Which orbitals give the best lower bound from a few operators: 6 electrons in 5 orbitals of glycolic acid with its C2–C3 bond stretched to 3.15 Å

Glycolic acid (C₂H₄O₃, SMILES OCC(=O)O, with its heavy atoms numbered from the left), with its C2–C3 bond stretched from 1.51 to 3.15 Å. Its heavy atoms lie in the xy plane. Bond lengths in Å: C3–O4 1.20. We keep 6 electrons in 5 localized RHF/6-31G orbitals, and freeze the other 34. Filled in the mean field: 1 = πz(C3–O4), 2 = p(O4), 3 = σ(C2–C3). Empty: 4 = σ*(C2–C3), 5 = πz*(C3–O4).

Let a_p and b_p remove an up and a down electron from orbital p, and E_pq = a_p†a_q + b_p†b_q. Then H = Σ h_pq E_pq + ½ Σ (pq|rs) (E_pq E_rs − δ_qr E_ps) is defined by these rounded integrals, with h_pq = h_qp and (pq|rs) = (qp|rs) = (rs|pq). Any others are set to zero. That can drop small repulsion integrals, apart from their mean field, which we add to h. With that and the rounding, this H is only a model of the active space. Energies are in millihartree.
h11 = −2890, h22 = −2859, h33 = −2056, h44 = −1556, h55 = −2248, h15 = 246, h23 = −240, h24 = −270, h34 = 398
(11|11) = 618, (11|22) = 583, (11|33) = 303, (11|44) = 252, (11|55) = 496, (22|22) = 679, (22|33) = 275, (22|44) = 255, (22|55) = 441, (33|33) = 471, (33|44) = 378, (33|55) = 396, (44|44) = 424, (44|55) = 292, (55|55) = 548
(12|12) = 28, (13|13) = 12, (14|14) = 6, (15|15) = 137, (23|23) = 13, (24|24) = 44, (25|25) = 10, (34|34) = 141, (35|35) = 40, (45|45) = 17
(11|15) = −114, (11|23) = 45, (11|24) = 89, (11|34) = −87, (22|15) = −137, (22|23) = 46, (22|24) = 115, (22|34) = −60, (33|15) = 74, (33|23) = 17, (33|24) = −26, (33|34) = −96, (44|15) = 28, (44|23) = −12, (44|24) = −42, (44|34) = 32, (55|15) = 28, (55|23) = 41, (55|24) = 41, (55|34) = −136
(12|13) = 2, (12|14) = 6, (12|25) = −14, (12|45) = −5, (13|14) = −6, (13|35) = 21, (13|45) = −13, (14|25) = −4, (14|35) = −12, (14|45) = 6, (15|23) = −2, (15|24) = −47, (15|34) = −39, (23|24) = 14, (23|34) = −35, (24|34) = −25, (25|45) = 2, (35|45) = −24

E₀ is the lowest energy of this finite-basis H for 6 electrons with total spin 0. ⟨H⟩ is linear in the moments γ_pq = ⟨E_pq⟩ and Γ(pq|rs) = ⟨E_pq E_rs⟩ − δ_qr γ_ps, the spin-free one- and two-electron reduced density matrices (RDMs). As H is real, we can take the state to be real, with γ_pq = γ_qp and Γ(pq|rs) = Γ(rs|pq) = Γ(qp|sr). Minimizing ⟨H⟩ over all values of the moments that meet a chosen set of necessary conditions is a semidefinite program, and gives a lower bound (the variational 2-RDM method, or bootstrap).

Our operators are the excitations E_pq, the triplet excitations M_pq = √6 b_p†a_q, the singlet pairs S_pq = b_q a_p + b_p a_q, the triplet pairs T_pq = √6 a_q a_p, the hole pairs S† and T†, and c_p = √2 a_p and c†. The square roots only clear fractions. Averaging a state over all directions of its spin leaves γ and Γ unchanged, so we always do so, for trial states too. Then γ and Γ determine the averages of our operators' products. Normal ordering gives
⟨E_pq†E_rs⟩ = δ_pr γ_qs + Γ(qp|rs)
⟨S_pq†S_rs⟩ = Γ(pr|qs) + Γ(ps|qr)
For holes, add 2δ_pq w_rs + 2δ_rs w_pq − δ_ps w_rq − δ_rq w_ps to each Γ(pq|rs), where w = δ − γ.

The N-representability conditions that we impose are:
- Sum rules, two for the number of electrons and one for the total spin: Σ γ_pp = 6, Σ_r Γ(pq|rr) = 5γ_pq and Σ_r Γ(pr|rq) = −γ_pq.
- Box bounds: 0 ≤ γ_pp ≤ 2, 0 ≤ Γ(pp|qq) ≤ 4, and any other γ is within ±1 and Γ within ±2.
- ⟨A†A⟩ ≥ 0 for each single operator A above.
- The square O†O has ⟨O†O⟩ ≥ 0 for every real combination O of the operators in a chosen basis, so that their moment matrix ⟨A†B⟩ is positive semidefinite. It has a block for each type of operator, and the constant 1 counts as type E. Complete blocks give the P (S, T), Q (S†, T†) and G (E, M) conditions.

This H is small enough to diagonalize, so we do that first. To make a trial state, we take the main kets of the exact lowest state, and optimize and round their amplitudes. This trial state, which we don't normalize, gives an upper bound. In its kets, pq creates the singlet pair a_p†b_q† + a_q†b_p†, and pp creates a_p†b_p†.
ψ = 200|11 22 33⟩ − 54|11 22 44⟩ − 28|22 33 55⟩ − 20|11 23 44⟩ + 18|11 22 34⟩ − 12|11 33 44⟩ + 10|15 22 33⟩ + 10|15 24 33⟩ − 9|11 24 33⟩ − 9|13 22 45⟩ + 9|22 44 55⟩ − 6|11 22 55⟩ − 6|15 22 44⟩ − 5|22 34 55⟩ + 3|15 22 34⟩ + 3|15 33 44⟩ − 3|24 33 55⟩ − 2|12 35 44⟩
Its energy is U ≈ −9385.142, and its correlation energy, counted from its first ket, is 81. The orbitals hold 1.94, 1.96, 1.83, 0.21 and 0.07 electrons, each rounded separately. By the gap we mean U minus the lower bound, and by a gain or loss a rise or fall of the lower bound. We also solve with complete blocks beforehand, and use that bound and E₀ to judge our progress and decide when to stop.

We start with these operators in the basis:
Complete blocks: M, S, T, T†
The bound is then −9676.7.

A complete block is the same condition in any orbitals, but a few operators are not, and nor are the box bounds. We add up to 20 operators in these orbitals, and then start again in delocalized orbitals that span the same space. To set that budget, we made a first run in each set of orbitals, not shown here. Each could go past 13 operators while its gap was still large, but had to stop once it had 25 or more. They added 20 and 20 respectively. We took the smallest number, but at least 13. At each step we look for single operators or small groups that would rule out the current minimizer, and shortlist them, mainly by cheap estimates that use ψ. We try each candidate by solving again, and keep the one that raises the bound most per operator. Those that we show or work through are picked afterwards: the winner, and a sample that favours large gains and violations. Choices are made before rounding, and ties or very near ties are broken arbitrarily. Gains, losses and computed bounds follow from the rounded gaps, so a very small gain or loss shows as zero. Moments, matrix entries, weights and other diagnostics are each rounded from unrounded values, so they can disagree in the last digits, or show as zero when small. Numbers are computed in floating point unless they are called proved. Proved bounds are rounded outwards, and the windows between them come from the printed numbers, as do percentages. By the minimizer we mean the optimal moments, taken near their analytic centre if they aren't unique.

The dual solution is a certificate: it writes ⟨H⟩ as the bound plus nonnegative terms, such as weighted squares. A term's slack is its value in ψ, so the slacks add up to the gap and show where the bound, or ψ, falls short. In a tight certificate, an operator's square can therefore have a large weight only if the operator nearly annihilates ψ. A certificate's split into squares isn't unique, so squares that we quote in different places can come from different splits. If a square averages to −v at the minimizer, forcing it up to zero should raise the bound by about kv²/2, where k is its stiffness. A new operator often gains more than that, since it allows other squares too. One extra solve gives the stiffness of every square: 1/k = gᵀ(∇²Φ)⁻¹g, where g is the gradient of that average with respect to the independent moments, and Φ = −μ Σ log det is the interior-point solver's barrier, summed over the blocks and scalar inequalities, at the central path's point with μ = gap/200.

Step 1. The gap is 291.6. We try 22 candidates, and show 10.
Terms with most slack, taking at most one from each block: the square of M15 − M44 + 0.64 M23 − 0.63 M42 + … with weight 17 has 47; the square of S44 − 0.62 S15 + 0.54 S33 + 0.54 S34 + … with weight 38 has 46.
(a) The minimizer has γ44 = 1.03 (0.21 in ψ), Γ(33|33) = 0.83 (1.78 in ψ), Γ(22|22) = 0.80 (1.93 in ψ), γ22 = 1.40, γ33 = 1.38, Γ(23|23) = −0.09, Γ(24|24) = −0.36, Γ(34|34) = −0.54 and Γ(44|44) = 0.61. For O = S33† + 0.9 S22† + 0.8 S44†,
⟨O†O⟩ = [4 − 4γ33 + 2Γ(33|33)] + 0.81[4 − 4γ22 + 2Γ(22|22)] + 0.64[4 − 4γ44 + 2Γ(44|44)] + 3.6Γ(23|23) + 3.2Γ(34|34) + 2.88Γ(24|24) = 0.14 + 0.00 + 0.70 − 0.32 − 1.73 − 1.04 = −2.25, against 0.80 in ψ.
Adding S22†, S33† and S44† would give the enlarged matrix the lowest eigenvalue −0.92, whose eigenvector's square has stiffness 310, which suggests a gain of 131. They gain 59.2.
(b) The minimizer has Γ(22|24) = −0.56 (−0.05 in ψ; coefficient 230 in ⟨H⟩, counting every term with this moment), γ24 = −0.22, Γ(22|44) = 1.14 and Γ(24|42) = −0.24. For O = S22† + 0.7 S24†,
⟨O†O⟩ = [4 − 4γ22 + 2Γ(22|22)] + 0.49[2 − γ22 − γ44 + Γ(22|44) + Γ(24|42)] + 1.4[2Γ(22|24) − 2γ24] = 0.00 + 0.23 − 0.95 = −0.72, against 0.006 in ψ.
Adding S22† and S24† would give eigenvalue −0.48 and stiffness 600, so we expect 69. They gain 47.5.
(c) The minimizer has γ55 = 0.59 (0.07 in ψ), Γ(15|51) = −0.19 (0.01 in ψ; coefficient 137 in ⟨H⟩), γ11 = 1.60, γ15 = 0.13, Γ(11|55) = 0.38, Γ(15|55) = −0.18 and Γ(55|55) = 0.39. For O = S15† + 0.2 S55†,
⟨O†O⟩ = [2 − γ11 − γ55 + Γ(11|55) + Γ(15|51)] + 0.04[4 − 4γ55 + 2Γ(55|55)] + 0.4[2Γ(15|55) − 2γ15] = 0.000 + 0.097 − 0.248 = −0.151, against 0.11 in ψ.
Adding S15† and S55† would give eigenvalue −0.14 and stiffness 590, so we expect 5.8. They gain 5.6.
Gains from other candidates: E15, E22 and E33 → 51.8; S11† and S15† → 34.8; S11† and S55† → 25.0; S12† and S35† → 1.7; S24†, S33† and S44† → 56.2; S33† and S34† → 11.6; S33† and S44† → 20.4.
We keep S22† and S24†. Since S24† puts an electron into the nearly full p(O4), it nearly annihilates ψ, and its square averages to only 0.025 there. The new certificate has S24† in the square of S22† + 0.54 S24†, with weight 111, and its cross terms with S24† supply −242 of the coefficient −540 of γ24 in ⟨H⟩.

Step 2. The gap is 244.1. We try 16 candidates, and show 10.
The off-diagonal moments that lower the minimizer's energy most, relative to ψ, are Γ(15|22) = 0.67 (0.17 in ψ; coefficient −274 in ⟨H⟩), Γ(11|24) = −0.76 (−0.10 in ψ; coefficient 178 in ⟨H⟩) and Γ(22|24) = −0.34 (−0.05 in ψ; coefficient 230 in ⟨H⟩).
add | lowest eigenvector of the enlarged matrix | eigenvalue −v | eigenvector's square in ψ | k | kv²/2 | gain
E15, E34, E43 | 0.6 E15 − 0.6 E34 − 0.5 E43 | −0.37 | 0.25 | 250 | 17 | 12.9
E15, E34, E51 | 0.7 E15 − 0.6 E34 + 0.5 E51 | −0.33 | 0.34 | 270 | 15 | 12.8
S11† | 0.8 S22† + 0.5 S11† + 0.4 S24† | −0.20 | 0.025 | 74 | 1.5 | 2.5
S11†, S55† | 0.8 S11† + 0.5 S22† + 0.4 S55† + 0.2 S24† | −0.56 | 0.29 | 150 | 24 | 26.2
S15† | 0.7 S15† − 0.6 S22† − 0.3 S24† | −0.14 | 0.023 | 250 | 2.5 | 2.2
S23† | 0.7 S22† + 0.6 S24† + 0.4 S23† | −0.15 | 0.005 | 370 | 4.2 | 8.0
S33† | 0.7 S22† + 0.7 S33† − 0.03 S24† | −0.10 | 0.18 | 130 | 0.7 | 1.4
S33†, S44† | 0.8 S33† + 0.5 S44† − 0.3 S24† + 0.2 S22† | −0.89 | 0.29 | 230 | 91 | 47.6
S34† | 0.7 S34† + 0.7 S22† + 0.2 S24† | −0.21 | 0.040 | 210 | 4.6 | 5.2
S34†, S44† | 0.8 S34† + 0.4 S44† + 0.3 S22† − 0.2 S24† | −0.59 | 0.39 | 220 | 38 | 41.8
We keep S33† and S44†. To see why S33† and S44† go together, note that S33†|11 22 44⟩ = S44†|11 22 33⟩. These kets have amplitudes −54 and 200 in ψ, so they cancel in S33† + 0.27 S44†. Its square averages to 0.0053 in ψ, against 0.27 for S33† alone. The new certificate has S44† in the square of S33† + 0.62 S44† − 0.44 S24† + 0.11 S22†, with weight 52, and its cross terms with S44† supply 129 of the coefficient 141 of Γ(34|34) in ⟨H⟩.

Step 3. The gap is 196.5. We try 14 candidates, and show 8.
Terms with most slack: the square of S25 − 0.74 S12 + 0.43 S45 − 0.39 S14 + … with weight 44 has 42; the square of T12† − 0.78 T35† + 0.59 T13† + 0.36 T45† + … with weight 28 has 25.
add | eigenvector | −v | in ψ | k | kv²/2 | gain
E12, E21, E31 | 0.7 E21 + 0.6 E12 + 0.4 E31 | −0.020 | 0.037 | 260 | 0.1 | 0.0
E15, E22, E33 | 0.7 E15 − 0.5 E22 + 0.5 E33 | −0.25 | 0.11 | 460 | 14 | 14.5
S11† | 0.8 S22† + 0.6 S11† + 0.3 S24† + 0.1 S33† + … | −0.27 | 0.029 | 74 | 2.7 | 3.3
S11†, S15† | 0.6 S15† − 0.6 S22† − 0.5 S11† − 0.2 S24† + … | −0.57 | 0.012 | 110 | 18 | 42.5
S11†, S15†, S55† | 0.7 S11† + 0.5 S22† − 0.3 S15† + 0.3 S55† + … | −0.69 | 0.12 | 110 | 26 | 53.5
S11†, S55† | 0.7 S11† + 0.5 S22† + 0.4 S55† + 0.2 S33† + … | −0.63 | 0.24 | 140 | 28 | 34.2
S23† | 0.6 S22† + 0.5 S24† + 0.5 S23† − 0.3 S33† + … | −0.23 | 0.048 | 280 | 7.4 | 9.0
S34† | 0.8 S34† + 0.4 S22† + 0.4 S44† + 0.3 S33† + … | −0.29 | 0.15 | 180 | 7.6 | 10.7
We keep S11† and S15†. Since S11† puts an electron into the nearly full πz(C3–O4), it nearly annihilates ψ, and its square averages to only 0.080 there. The new certificate has S11† in the square of S15† − 0.43 S11† + 0.18 S33† + 0.08 S44† + …, with weight 159, and its cross terms with S11† supply 273 of the coefficient 492 of γ15 in ⟨H⟩.

In tables, O combines the new operators, and perhaps some already in the basis, so that its square has a negative average at the minimizer.

Steps 4 to 12, showing only what we keep:
step | gap | add | O | ⟨O†O⟩ | in ψ | gain
4 | 154.0 | S34† | S34† + 0.6 S22† + 0.3 S44† | −0.40 | 0.11 | 17.2
5 | 136.8 | S23† | S34† − 0.6 S23† + 0.2 S44† | −0.23 | 0.014 | 23.3
6 | 113.5 | S12†, S25† | S12† − 0.8 S25† | −0.47 | 0.010 | 30.2
7 | 83.3 | S14† | S12† + S14† − 0.6 S25† | −0.30 | 0.062 | 9.0
8 | 74.3 | E15, E34, E43, E51 | E15 − 0.9 E34 − 0.6 E43 + 0.5 E51 | −1.4 | 0.37 | 15.7
9 | 58.6 | E42 | E15 − 0.4 E42 + 0.2 E51 | −0.20 | 0.21 | 13.8
10 | 44.8 | E24 | E15 − 0.8 E24 + 0.4 E51 − 0.3 E42 | −0.23 | 0.17 | 9.2
11 | 35.6 | E22, E33 | E15 − 0.7 E22 + 0.6 E33 + 0.3 E51 | −0.30 | 0.17 | 13.7
12 | 21.92 | S55† | S11† + 0.2 S55† | −0.087 | 0.020 | 5.99

With 20 operators added, the bound is −9401.07 and the gap is 15.93.

The sum-of-squares certificate for the conditions that we chose, rounded to rational numbers and verified in exact arithmetic, proves E₀ ≥ −9401.08. These are some of its main squares:
weight | operator | slack
122 | E15 − 0.54 E24 − 0.4 E34 + 0.28 E51 + … | 4.0
103 | S34† − 0.32 S24† − 0.24 S23† + 0.15 S44† + … | 0.4
66 | S44 + 0.68 S34 − 0.38 S24 + 0.22 S33 + … | 0.6
Note that E15|22 33 55⟩ = E51|11 22 33⟩. These kets have amplitudes −28 and 200 in ψ, so they cancel in E15 + 0.14 E51. Its square averages to 0.043 in ψ, against 0.079 for E15 alone.

With the trial state, we have proved −9401.08 ≤ E₀ ≤ −9385.14, a window of 15.94, or 20% of ψ's correlation energy. Our earlier diagonalization gave E₀ ≈ −9385.72, so the lower bound is off by 15.36 and the upper by 0.58.

Now take delocalized orbitals. In terms of the first set of orbitals χ, they are:
1 = p(O4) + σ(C2–C3) ≈ 0.80χ2 + 0.60χ3
2 = πz(C3–O4) ≈ χ1
3 = p(O4) − σ(C2–C3) ≈ 0.60χ2 − 0.80χ3
4 = σ*(C2–C3) ≈ χ4
5 = πz*(C3–O4) ≈ χ5
The integrals are rounded afresh, so E₀ may change a little:
h11 = −2798, h22 = −2890, h33 = −2117, h44 = −1556, h55 = −2248, h13 = −321, h14 = 24, h25 = 246, h34 = −480
(11|11) = 544, (11|22) = 524, (11|33) = 394, (11|44) = 289, (11|55) = 465, (22|22) = 618, (22|33) = 362, (22|44) = 252, (22|55) = 496, (33|33) = 368, (33|44) = 344, (33|55) = 373, (44|44) = 424, (44|55) = 292, (55|55) = 548
(12|12) = 25, (13|13) = 132, (14|14) = 55, (15|15) = 22, (23|23) = 15, (24|24) = 6, (25|25) = 137, (34|34) = 130, (35|35) = 29, (45|45) = 17
(11|13) = 90, (11|14) = −3, (11|25) = −62, (11|34) = 132, (22|13) = 122, (22|14) = 18, (22|25) = −114, (22|34) = 123, (33|13) = −6, (33|14) = −20, (33|34) = 47, (44|13) = −56, (44|14) = −14, (44|25) = 28, (44|34) = −51, (55|13) = 11, (55|14) = −50, (55|25) = 28, (55|34) = 134
(12|23) = 7, (12|35) = −18, (12|45) = −12, (13|14) = 67, (13|25) = −101, (13|34) = 17, (14|25) = −61, (14|34) = −39, (15|23) = −16, (15|24) = −11, (15|35) = −14, (15|45) = −13, (23|24) = 8, (23|35) = 8, (23|45) = 7, (24|35) = 7, (24|45) = 6, (25|34) = 2, (35|45) = 21

As before, we first diagonalize H, solve with complete blocks, and make a trial state:
ψ = 200|11 22 33⟩ − 58|11 22 44⟩ − 28|11 33 55⟩ − 21|11 22 34⟩ − 14|13 22 44⟩ + 9|11 25 33⟩ + 9|14 25 33⟩ + 8|11 44 55⟩ − 8|22 33 44⟩ − 7|11 24 35⟩ − 6|14 33 55⟩ − 5|12 33 45⟩ − 5|13 25 44⟩ + 4|13 44 55⟩ + 4|14 22 33⟩ − 4|22 33 55⟩ − 3|11 25 34⟩ − 3|13 22 55⟩ − 2|11 25 44⟩ + 2|11 34 55⟩ + 2|33 44 55⟩
Its energy is U ≈ −9385.344, and its correlation energy, counted from its first ket, is 81. The orbitals hold 1.97, 1.94, 1.82, 0.21 and 0.06 electrons.

With the same starting basis, the bound is −9698.

Steps 1 to 5, showing only what we keep:
step | gap | add | O | ⟨O†O⟩ | in ψ | gain
1 | 313 | S33†, S34†, S44† | S34† − 0.9 S44† − 0.6 S33† | −2.2 | 1.4 | 79
2 | 234.0 | S11† | S11† + 0.8 S33† + 0.5 S44† | −0.76 | 0.18 | 22.7
3 | 211.3 | S13† | S13† + 0.7 S11† + 0.7 S34† | −0.57 | 0.051 | 27.0
4 | 184.3 | S22†, S25† | S25† − 0.7 S13† − 0.7 S22† | −0.71 | 0.029 | 35.7
5 | 148.6 | S14† | S13† + 0.8 S14† − 0.8 S34† | −0.32 | 0.008 | 25.6

Step 6. The gap is 123.0. We try 12 candidates, and show 8.
Terms with most slack: the square of T12† + 0.48 T15† − 0.41 T35† − 0.32 T45† + … with weight 41 has 26; the square of M24 − 0.86 M21 − 0.7 M15 − 0.67 M32 + … with weight 21 has 25.
Off the diagonal, the energy is lowered most by Γ(13|25) = 0.39 (0.04 in ψ; coefficient −202 in ⟨H⟩), Γ(13|22) = −0.18 (0.09 in ψ; coefficient 244 in ⟨H⟩) and Γ(14|25) = 0.70 (0.18 in ψ; coefficient −122 in ⟨H⟩).
add | eigenvector | −v | in ψ | k | kv²/2 | gain
E25, E31 | 0.8 E25 − 0.6 E31 | −0.024 | 0.079 | 270 | 0.1 | 0.0
E25, E31, E41 | 0.8 E25 − 0.5 E31 − 0.4 E41 | −0.27 | 0.24 | 390 | 14 | 11.6
E25, E41 | 0.9 E25 − 0.4 E41 | −0.051 | 0.27 | 250 | 0.3 | 0.3
S12†, S15†, S23† | 0.6 S12† + 0.6 S23† − 0.5 S15† | −0.38 | 0.008 | 650 | 47 | 34.7
S12†, S23† | 0.8 S12† + 0.6 S23† | −0.19 | 0.005 | 520 | 9.4 | 10.2
S12†, S35† | 0.8 S12† − 0.6 S35† | −0.28 | 0.039 | 620 | 24 | 19.2
S12†, S35†, S45† | 0.8 S12† − 0.5 S35† − 0.2 S45† | −0.38 | 0.086 | 1200 | 87 | 38.3
S55† | 0.7 S22† + 0.4 S33† + 0.3 S55† + 0.3 S11† + … | −0.14 | 0.15 | 260 | 2.5 | 4.3
We keep S12†, S35† and S45†. Note that S12†|12 33 45⟩ = −2 S45†|11 22 33⟩ and S12†|14 25 33⟩ = S45†|11 22 33⟩. In ψ, |12 33 45⟩, |14 25 33⟩ and |11 22 33⟩ have amplitudes −5, 9 and 200, so they cancel in S12† − 0.095 S45†. Its square averages to 0.0045 in ψ, against 0.019 for S12† alone. The new certificate has S45† in the square of S12† − 0.42 S35† − 0.21 S45†, with weight 161, and its cross terms with S45† supply −69 of the coefficient −122 of Γ(14|25) in ⟨H⟩.

Step 7. The gap is 84.7. We try 9 candidates, and show 6.
Slack in each block or other part of the certificate, leaving out any that rounds to zero: M 36, S 7, S† 16, T† 26.
Terms with most slack: the square of T12† − 0.33 T35† + 0.3 T15† − 0.25 T45† + … with weight 60 has 22; the square of M25 + 0.44 M11 − 0.3 M52 + 0.3 M33 + … with weight 55 has 13; the square of S12† − 0.42 S35† − 0.21 S45† with weight 161 has 9.
Off the diagonal, the energy is lowered most by Γ(14|25) = 0.71 (0.18 in ψ; coefficient −122 in ⟨H⟩), Γ(13|25) = 0.23 (0.04 in ψ; coefficient −202 in ⟨H⟩) and Γ(25|25) = −0.53 (−0.27 in ψ; coefficient 137 in ⟨H⟩).
add | eigenvector | −v | in ψ | k | kv²/2 | gain
E14, E25, E52 | 0.7 E14 − 0.6 E25 − 0.4 E52 | −0.19 | 0.17 | 320 | 5.8 | 7.4
E25, E41 | 0.9 E25 − 0.4 E41 | −0.093 | 0.21 | 240 | 1.0 | 1.1
E25, E41, E52 | 0.9 E25 − 0.4 E41 + 0.2 E52 | −0.22 | 0.18 | 340 | 8.2 | 9.6
S15† | 0.7 S15† − 0.6 S12† + 0.2 S35† + 0.07 S45† | −0.049 | 0.0012 | 400 | 0.5 | 1.1
S23† | 0.7 S12† + 0.7 S23† − 0.2 S45† − 0.1 S35† | −0.16 | 0.035 | 370 | 4.7 | 6.4
S55† | 0.8 S22† + 0.4 S33† + 0.3 S11† + 0.3 S55† + … | −0.20 | 0.10 | 400 | 8.0 | 10.3
We keep S55†, which puts a singlet pair into πz*(C3–O4). Note that S22†|11 33 55⟩ = S55†|11 22 33⟩. These kets have amplitudes −28 and 200 in ψ, so they cancel in S22† + 0.14 S55†. Its square averages to 0.0060 in ψ, against 0.082 for S22† alone. The new certificate has S55† in the square of S22† − 0.36 S25† − 0.36 S13† + 0.26 S55† + …, with weight 83, and its cross terms with S55† supply 88 of the coefficient 137 of Γ(25|25) in ⟨H⟩.

Step 8. The gap is 74.4. We try 13 candidates, and show 7.
add | eigenvector | −v | in ψ | k | kv²/2 | gain
E14, E25, E41, E52 | 0.7 E25 − 0.6 E14 + 0.3 E52 − 0.3 E41 | −0.42 | 0.18 | 230 | 20 | 24.4
E14, E25, E52 | 0.8 E14 − 0.5 E25 − 0.4 E52 | −0.23 | 0.17 | 330 | 8.7 | 11.7
E14, E52 | 0.9 E14 − 0.4 E52 | −0.12 | 0.18 | 220 | 1.6 | 2.6
E25, E41, E52 | 0.9 E25 − 0.4 E41 + 0.2 E52 | −0.25 | 0.17 | 420 | 13 | 17.1
S15† | 0.7 S15† − 0.7 S12† + 0.2 S35† + 0.1 S45† | −0.055 | 0.0041 | 400 | 0.6 | 1.7
S15†, S23† | 0.6 S23† + 0.6 S12† − 0.5 S15† − 0.08 S35† + … | −0.13 | 0.005 | 460 | 3.9 | 10.4
S23† | 0.7 S23† + 0.7 S12† − 0.1 S45† − 0.08 S35† | −0.085 | 0.014 | 500 | 1.8 | 3.6
We keep E14, E25, E41 and E52. Note that E25|11 33 55⟩ = E52|11 22 33⟩. These kets have amplitudes −28 and 200 in ψ, so they cancel in E25 + 0.14 E52. Its square averages to 0.038 in ψ, against 0.075 for E25 alone. The new certificate has E52 in the square of E25 − 0.41 E14 + 0.31 E52 − 0.27 E41, with weight 85, and its cross terms with E52 supply −22 of the coefficient −122 of Γ(14|25) in ⟨H⟩.

Step 9. The gap is 50.0. We try 17 candidates, and show 7.
(a) The minimizer has Γ(22|33) = 2.81 (3.53 in ψ) and Γ(11|22) = 3.43 (3.83 in ψ). For A = S23†, B = S12†, C = S15† and D = S24†,
⟨A†A⟩ = 2 − γ22 − γ33 + Γ(22|33) + Γ(23|32) = 0.02
⟨A†B⟩ = −γ13 + Γ(12|23) + Γ(13|22) = −0.19, ⟨B†B⟩ = 2 − γ11 − γ22 + Γ(11|22) + Γ(12|21) = 0.09
⟨A†C⟩ = Γ(12|53) + Γ(13|52) = 0.08, ⟨B†C⟩ = −γ25 + Γ(11|25) + Γ(12|51) = 0.14, ⟨C†C⟩ = 2 − γ11 − γ55 + Γ(11|55) + Γ(15|51) = 0.03
⟨A†D⟩ = −γ34 + Γ(22|34) + Γ(23|42) = −0.16, ⟨B†D⟩ = −γ14 + Γ(12|24) + Γ(14|22) = −0.06, ⟨C†D⟩ = Γ(12|54) + Γ(14|52) = 0.00, ⟨D†D⟩ = 2 − γ22 − γ44 + Γ(22|44) + Γ(24|42) = 0.21
So O = A + 0.9B − 0.7C + 0.4D has ⟨O†O⟩ = −0.66, against 0.012 in ψ.
Adding S15†, S23† and S24† would give eigenvalue −0.28 and stiffness 450, so we expect 18. They gain 21.0, and separately they gain 2.9, 7.2 and 0.0.
(b) The minimizer has Γ(13|25) = 0.33 (0.04 in ψ; coefficient −202 in ⟨H⟩), γ11 = 1.80, γ22 = 1.81, γ55 = 0.26, Γ(13|31) = −1.43, Γ(13|52) = 0.06, Γ(25|25) = −0.41 and Γ(25|52) = −0.04. For O = E25 − 0.7 E31 + 0.2 E52,
⟨O†O⟩ = [γ55 + Γ(25|52)] + 0.49[γ11 + Γ(13|31)] + 0.04[γ22 + Γ(25|52)] − 1.4Γ(13|25) + 0.4Γ(25|25) − 0.28Γ(13|52) = 0.220 + 0.181 + 0.071 − 0.462 − 0.164 − 0.017 = −0.171, against 0.077 in ψ.
Adding E31 would give eigenvalue −0.20 and stiffness 860, so we expect 17. It gains 17.0.
Gains from other candidates: E13, E22 and E31 → 25.6; E22 → 4.3; E34 → 3.2; S15† → 2.9; S23† → 7.2.
We keep E31, which moves an electron from p(O4) + σ(C2–C3) to p(O4) − σ(C2–C3). The new certificate has E31 in the square of E25 − 0.44 E14 − 0.36 E31 + 0.3 E52 + …, with weight 110, and its cross terms with E31 supply −79 of the coefficient −202 of Γ(13|25) in ⟨H⟩.

Step 10. The gap is 33.0. We try 19 candidates, and show 7.
Off the diagonal, the energy is lowered most by Γ(11|25) = 0.40 (0.14 in ψ; coefficient −124 in ⟨H⟩), Γ(14|25) = 0.42 (0.18 in ψ; coefficient −122 in ⟨H⟩), Γ(22|25) = 0.22 (0.09 in ψ; coefficient −228 in ⟨H⟩) and Γ(13|22) = −0.02 (0.09 in ψ; coefficient 244 in ⟨H⟩).
add | eigenvector | −v | in ψ | k | kv²/2 | gain
E11, E13, E44 | 0.7 E25 − 0.4 E13 + 0.4 E44 − 0.3 E14 + … | −0.21 | 0.11 | 380 | 8.4 | 13.9
E13, E44 | 0.6 E25 − 0.5 E13 − 0.3 E31 − 0.3 E14 + … | −0.13 | 0.051 | 490 | 4.1 | 7.5
E22 | 0.8 E25 − 0.4 E14 + 0.3 E52 − 0.1 E22 + … | −0.072 | 0.11 | 930 | 2.4 | 4.7
E22, E44 | 0.7 E25 + 0.3 E44 − 0.3 E14 − 0.3 E31 + … | −0.16 | 0.15 | 340 | 4.4 | 8.9
E33 | 0.8 E25 − 0.4 E14 + 0.3 E52 − 0.1 E33 + … | −0.058 | 0.11 | 760 | 1.3 | 3.2
S15†, S23† | 0.6 S12† + 0.6 S23† − 0.5 S15† − 0.06 S35† + … | −0.19 | 0.003 | 510 | 9.2 | 12.6
S23† | 0.8 S12† + 0.6 S23† − 0.1 S35† − 0.07 S45† | −0.11 | 0.005 | 440 | 2.7 | 4.6
We keep S15† and S23†. The new certificate has S15† in the square of S23† + 0.89 S12† − 0.86 S15† − 0.13 S35† + …, with weight 57, and its cross terms with S15† supply −87 of the coefficient −124 of Γ(11|25) in ⟨H⟩.

Step 11. The gap is 20.41. We try 10 candidates, and show 6.
Slack by part: E 6.5, M 4.2, S 2.4, S† 4.6, T† 2.7.
Terms with most slack: the square of E25 − 0.66 E14 − 0.33 E31 + 0.3 E52 + … with weight 114 has 6; the square of M44 + M55 + 0.7 M34 + 0.57 M33 + … with weight 21 has 2.2; the square of S12† + 0.51 S15† − 0.5 S23† − 0.37 S35† + … with weight 36 has 2.1.
(a) The minimizer has Γ(14|25) = 0.35 (0.18 in ψ; coefficient −122 in ⟨H⟩) and Γ(22|25) = 0.25 (0.09 in ψ; coefficient −228 in ⟨H⟩). For A = E25, B = E41, C = E52 and D = E22,
⟨A†A⟩ = γ55 + Γ(25|52) = 0.164
⟨A†B⟩ = Γ(14|25) = 0.347, ⟨B†B⟩ = γ11 + Γ(14|41) = 1.73
⟨A†C⟩ = Γ(25|25) = −0.360, ⟨B†C⟩ = Γ(14|52) = −0.06, ⟨C†C⟩ = γ22 + Γ(25|52) = 1.91
⟨A†D⟩ = γ25 + Γ(22|25) = 0.45, ⟨B†D⟩ = Γ(14|22) = −0.23, ⟨C†D⟩ = Γ(22|25) = 0.25, ⟨D†D⟩ = γ22 + Γ(22|22) = 3.69
So O = A − 0.2B + 0.2C − 0.1D has ⟨O†O⟩ = −0.041, against 0.050 in ψ.
Adding E22 would give eigenvalue −0.084 and stiffness 820, so we expect 2.9. It gains 5.87.
(b) The minimizer has Γ(14|22) = −0.23 (0.05 in ψ; coefficient 36 in ⟨H⟩) and Γ(22|33) = 3.33 (3.53 in ψ). For A = S12†, B = S23† and C = S24†,
⟨A†A⟩ = 2 − γ11 − γ22 + Γ(11|22) + Γ(12|21) = 0.060
⟨A†B⟩ = −γ13 + Γ(12|23) + Γ(13|22) = −0.033, ⟨B†B⟩ = 2 − γ22 − γ33 + Γ(22|33) + Γ(23|32) = 0.020
⟨A†C⟩ = −γ14 + Γ(12|24) + Γ(14|22) = −0.076, ⟨B†C⟩ = −γ34 + Γ(22|34) + Γ(23|42) = −0.006, ⟨C†C⟩ = 2 − γ22 − γ44 + Γ(22|44) + Γ(24|42) = 0.08
So O = A + 0.9B + 0.7C has ⟨O†O⟩ = −0.058, against 0.012 in ψ.
Adding S24† would give eigenvalue −0.034 and stiffness 810, so we expect 0.47. It gains 1.02.
Gains from other candidates: the constant → 4.44; E11 → 4.97; E13 → 1.05; E33 → 3.61.
We keep E22, which counts the electrons in πz(C3–O4). The new certificate has E22 in the square of E25 − 0.56 E14 + 0.25 E52 − 0.15 E41 − 0.06 E22 + …, with weight 142, and its cross terms with E22 supply 12 of the coefficient 36 of Γ(14|22) in ⟨H⟩.

With 20 operators added, the bound is −9399.88 and the gap is 14.54.

The sum-of-squares certificate for the conditions that we chose, rounded to rational numbers and verified in exact arithmetic, proves E₀ ≥ −9399.89. These are some of its main squares:
weight | operator | slack
142 | E25 − 0.56 E14 + 0.25 E52 − 0.25 E31 + … | 4.2
104 | S34† − 0.31 S14† + 0.23 S11† − 0.2 S33† + … | 0.2
58 | S44 − 0.88 S34 + 0.22 S33 − 0.13 S13 + … | 0.5

With the trial state, we have proved −9399.89 ≤ E₀ ≤ −9385.34, a window of 14.55, or 18% of ψ's correlation energy. Our earlier diagonalization gave E₀ ≈ −9386.15, so the lower bound is off by 13.74 and the upper by 0.81.

Each set of orbitals has its own trial state, and complete blocks would leave them gaps of 5.11 and 5.32. So to compare them, we give how far each gap is above that:
operators added, at most | localized orbitals | delocalized orbitals
0 | 286.5 | 308
4 | 191.4 | 206.0
8 | 108.4 | 117.7
12 | 69.2 | 69.1
16 | 39.7 | 44.7
20 | 10.82 | 9.22